A moment bootstrap for the Kondo lattice model on the CdSO₄ net at n = 1

Spin-½ electrons move on an infinite three-dimensional lattice with sites A and B in each cell. Each site i also has a localized spin ½, labelled i′. Each cell's bonds, with the far end's cell offset in brackets, are of two types:
  α: A–B, B–A(0,0,1)
  β: A–A(1,0,0), B–B(0,1,0)
Each site has four bonds.

  H = −Σ_bonds t T_ij + Σ_sites J_K S_i·S_i′,

with T_ij = Σ_σ (c†_iσ c_jσ + h.c.), q_i = n_i − 1 and S_i the spin at i. Here t = 1 and J_K = 4. There is n = 1 electron per site, and e is the ground-state energy per site. Which families of operators raise the lower bound on e most?

Bounds on e are rounded outwards (lower ones down, upper ones up). Gaps and percentages come from the rounded bounds.

For any operators O_a, the matrix ⟨O_a† O_b⟩ is positive semidefinite. The expectation values (moments) of a ground state averaged over the symmetries of H, particle–hole included, obey this. So the least energy of all symmetric moments that do, and that have the given density, is a lower bound, which a sum of squares certifies. Sites are named by position, so B100 is site B of cell (1,0,0). The equation of motion
  [c↑(A101), H] = −[c↑(A001) + c↑(B100) + c↑(B101) + c↑(A201)] + 2(S(A101′)·σ c(A101))↑
suggests which O to try, with σ the Pauli matrices.

Positive density matrices on single bonds, kept throughout, give e ≥ −4.6147. At that optimum the amplitudes g = ⟨c†_i↑ c_j↑⟩ around the unprimed orbital of a site have Σg² = 4 × 0.396² ≈ 0.627, above Pauli's limit ⟨n↑⟩(1 − ⟨n↑⟩) = 0.500 × 0.500 ≈ 0.250. Operators are taken from windows: those of radius 0 to 2, counted in bonds, around the sites A000 A100 hold 2, 8 and 26 sites. Taking as O every c_i and c†_i in the largest window gives −4.3145. That optimum has Σg² = 4 × 0.238² ≈ 0.227. The orbital is empty, spin up, spin down or doubly occupied with probabilities 0.078, 0.422, 0.422 and 0.078, for which Cauchy–Schwarz allows 0.422(√0.078 + √0.078)² ≈ 0.132, so no state has these moments. Adding b_iσ = (2n_i,−σ − 1)c_iσ and S_i′ c_i gives −3.4264. With windows of radius 0, 1 and 2 this bound is −4.6147, −3.4386 and −3.4264.

Upper bounds come from trial states. Uncorrelated sites, filled at random so as to minimize just the on-site terms, have energy −3. A Fermi sea among frozen local spins (hardly any net spin) gives e ≤ −2.0961. Separate rods holding 5/8 of the bonds, in matrix-product states of bond dimension 120, give e ≤ −3.2125. A gap is the distance from a lower bound to −3.2125, relative to the energy −3 + 3.2125 = 0.2125 gained over the uncorrelated sites.

Each round now tries every remaining family and keeps the best. One-site operators fill the window of radius 2, and the others that of radius 1, which has 7 bonds. Here a pair i, j is a bond; a triple i, j, k is any three connected sites; l is two bonds from i. Adjoints and all spin components are included, and an index may be primed. A ground state also has ⟨[H, O]⟩ = 0, which is tried for number-conserving O of low degree whose equation needs no new moments. Trials above a size limit were skipped. Each entry is the rise of the rounded lower bound, in percent of the distance 0.2139 from −3.4264 to the upper bound, and 0 stands for anything under 0.05.
family | new moments at first | round 1 | round 2 | round 3 | round 4 | round 5 | round 6
{n_i, n_i², S_i S_i′, S_i, c†_i c_j} | 407 | 0 | 0.2 | 0.3 | kept | kept | kept
{c_i c_i, c_i c_j} | 47 | 0 | 0 | 0 | 0.2 | 0 | 0
q_i c_j | 83 | 0 | 0.5 | 0.2 | 0.6 | kept | kept
S_i c_j | 268 | 28.1 | kept | kept | kept | kept | kept
c†_i c_j c_j | 82 | 0 | 0.4 | 0.3 | 0.4 | 0.3 | kept
S_i S_j | 184 | 0 | 0 | 0 | not tried | not tried | not tried
S_i b_j | 268 | 14.8 | 2.2 | kept | kept | kept | kept
q_i b_j | 83 | 0 | 0.1 | 0 | 0 | 0.2 | 0.2
c†_i c_j c_k | 762 | 0 | 2.0 | not tried | not tried | not tried | not tried
q_i q_j c_k | 375 | 0 | 0 | 0 | not tried | not tried | not tried
q_i c_l | 166 | 0 | 0 | 0 | 0 | 0.1 | not tried
S_i c_l | 644 | 0 | 2.2 | not tried | not tried | not tried | not tried
⟨[H, O]⟩ = 0 | 0 | 0 | 0 | 0.1 | 0.4 | 0.2 | 0.4
Once S_i c_j is in, the gain from S_i c_l grows from 0% to 2.2%. Once S_i c_j is in, the gain from c†_i c_j c_k grows from 0% to 2.0%. Most of what S_i b_j offered in round 1 is also supplied by S_i c_j.

In the ladder each row adds to those above it. The last columns are some uncertified means at one optimum. Sums and limits use their unrounded values.
added | moments | largest matrix | seconds for this solve alone | lower bound | gap | S_i·S_i′ | T_ij on α | T_ij on β | Σg² | its Cauchy–Schwarz limit
bonds only | 48 | 10 | <0.1 | −4.6147 | 660% | −0.362 | 1.583 | 1.583 | 0.627 | 0.225
c_i | 68 | 26 | <0.1 | −4.3145 | 519% | −0.602 | 0.953 | 0.953 | 0.227 | 0.132
{b_i, S_i′ c_i} | 186 | 78 | 0.1 | −3.4264 | 101% | −0.651 | 0.411 | 0.411 | 0.042 | 0.079
S_i c_j | 454 | 106 | 0.4 | −3.3664 | 72% | −0.646 | 0.393 | 0.391 | 0.038 | 0.101
S_i b_j | 798 | 134 | 1 | −3.3617 | 70% | −0.648 | 0.387 | 0.384 | 0.037 | 0.099
{n_i, n_i², S_i S_i′, S_i, c†_i c_j} | 1192 | 134 | 2 | −3.3610 | 70% | −0.648 | 0.387 | 0.383 | 0.037 | 0.099
q_i c_j | 1317 | 148 | 2 | −3.3598 | 69% | −0.648 | 0.385 | 0.382 | 0.037 | 0.099
c†_i c_j c_j | 1455 | 162 | 3 | −3.3591 | 69% | −0.648 | 0.385 | 0.382 | 0.037 | 0.099
⟨[H, O]⟩ = 0 | 1455 | 162 | 4 | −3.3583 | 69% | −0.650 | 0.384 | 0.375 | 0.036 | 0.099
A spin with four neighbours has Σ_j S_i·S_j ≥ −1.5. In the row 'bonds only', the unprimed orbital of a site holds a spin with probability 0.657, which allows −0.986, yet the sum is −1.169. The later rows respect this to 0.01 on that orbital.

From the bound −3.3583 after round 6, leaving out {b_i, S_i′ c_i} costs 0.0760; S_i c_j costs 0.0273; c_i costs 0.0146; S_i b_j costs 0.0037; {n_i, n_i², S_i S_i′, S_i, c†_i c_j} costs 0.0016; q_i c_j costs 0.0014; c†_i c_j c_j costs 0.0011; ⟨[H, O]⟩ = 0 costs 0.0008.

The gap 0.1458 of the best bound splits among the terms of H by the difference of their uncertified means:
term | coefficient per site | mean in the bound | in the best trial state | part of the gap
S_i·S_i′ | 4 | −0.64970 | −0.69532 | −0.182
T_ij on α bonds | −1 | 0.38408 | 0.34563 | 0.038
T_ij on β bonds | −1 | 0.37543 | 0.08563 | 0.290

Result: −3.3583 ≤ e ≤ −3.2125, a gap of 69%.